Casimir inequalities for a spin-(1, 1, ½, 1, ½) Heisenberg branched chain with five sites and two pendant spins per cell

Each cell n ∈ ℤ has spins aₙ, bₙ, cₙ, dₙ and fₙ of lengths 1, 1, ½, 1 and ½ (ħ = 1), and

H = Σₙ [aₙ·bₙ + bₙ·dₙ + bₙ·cₙ + cₙ·fₙ + fₙ·cₙ₊₁].

Bound the ground-state energy per cell, e, in exact rationals by adding angular momenta.

Bounds and percentage ranges are rounded outwards (lower ends down, upper ends up). The gap and percentages come from the printed bounds.

Averaged over n, let x = ⟨aₙ·bₙ + bₙ·dₙ⟩/2, y = ⟨bₙ·cₙ⟩ and z = ⟨cₙ·fₙ + fₙ·cₙ₊₁⟩/2, so that e = 2x + y + 2z. A block here is two groups of spins, with one coupling inside each and one between them. The pairs in a group of total length A add up to [A(A + 1) − Σs(s + 1)]/2, and groups of lengths A ≥ B have a scalar product in [−B(A + 1), AB]. A block's lowest level, averaged over its images under the lattice's symmetries, is a linear inequality on the means, and a linear program combines these.

Single bonds give x ≥ −2, y ≥ −1 and z ≥ −3/4, so e ≥ −4 − 1 − 3/2 = −13/2 = −6.5.

Blocks of three spins:
- b₁·(a₁ + d₁) ≥ −1×(2 + 1), so x ≥ −3/2 (the last optimum had −2).
- c₁·(b₁ + f₁) ≥ −½×(3/2 + 1), so y + z ≥ −5/4 (was −7/4).
- f₁·(c₁ + c₂) ≥ −½×(1 + 1), so z ≥ −1/2 (was −3/4).
Then e = 2x + (y + z) + z ≥ −3 − 5/4 − 1/2 = −19/4 = −4.75. An optimal point is x = −3/2, y = −3/4, z = −1/2.

Blocks of four spins:
- c₂·(f₁ + b₂ + f₂) ≥ −½×(2 + 1), so y + 2z ≥ −3/2 (was −7/4).
Then e = 2x + (y + 2z) ≥ −3 − 3/2 = −9/2 = −4.5. An optimal point is x = −3/2, y = −1/2, z = −1/2. Such blocks of five or six gain nothing in x, y and z alone.

All two-group blocks of up to six among seven consecutive spins (ordered a₁, b₁, c₁, d₁, f₁, a₂, …), with 16 unknowns, stay at −9/2.

From above, take products of blocks in which two groups at full length are coupled to their least total spin. The projection theorem gives the moments, and a bond between blocks has their product. Periods of 1 and 2 cells were searched.
- Single spins, repeated every cell: point a₁, c₁, d₁ up and b₁, f₁ down. Then x = −1, y = −1/2 and z = −1/4, so e ≤ −3.
- Pairs: nothing lower was found.
- Up to five spins, repeated every cell: couple a₁ + c₁ + d₁ (spin 5/2) with b₁ + f₁ (spin 3/2) to total spin 1, pointing up, so that, for example, ⟨c₁·f₁⟩ = −7/20, ⟨a₁·b₁⟩ = −7/5, ⟨a₁·f₁⟩ = −7/10, ⟨cᶻ₁⟩ = 7/20, ⟨aᶻ₁⟩ = 7/10, ⟨bᶻ₁⟩ = −1/2 and ⟨fᶻ₁⟩ = −1/4. Then x = −7/5, y = −7/10 and z = (−7/20 − 7/80)/2 = −7/32, so e ≤ −63/16 = −3.9375.

Numerically, locally translation-invariant density matrices on 9 spins certify e ≥ −4.260 (2 s for the best cluster tried), and a matrix-product state of bond dimension 32 certifies e ≤ −4.208 (0.7 s). The gap between the rational bounds −9/2 and −63/16 is 0.563, about 13% of |e| ≈ 4.208. By the numerical bounds, the rational lower bound's own error is 42 to 52% of that gap.

The matrix-product state has x = −1.450, y = −0.519 and z = −0.395 (uncertified). Its excess over −9/2 is the sum of each inequality's slack times its multiplier:

inequality | slack | multiplier | product
x ≥ −3/2 | 0.050 | 2 | 0.100
y + 2z ≥ −3/2 | 0.191 | 1 | 0.191

These products, from the rounded means, add up to 0.291.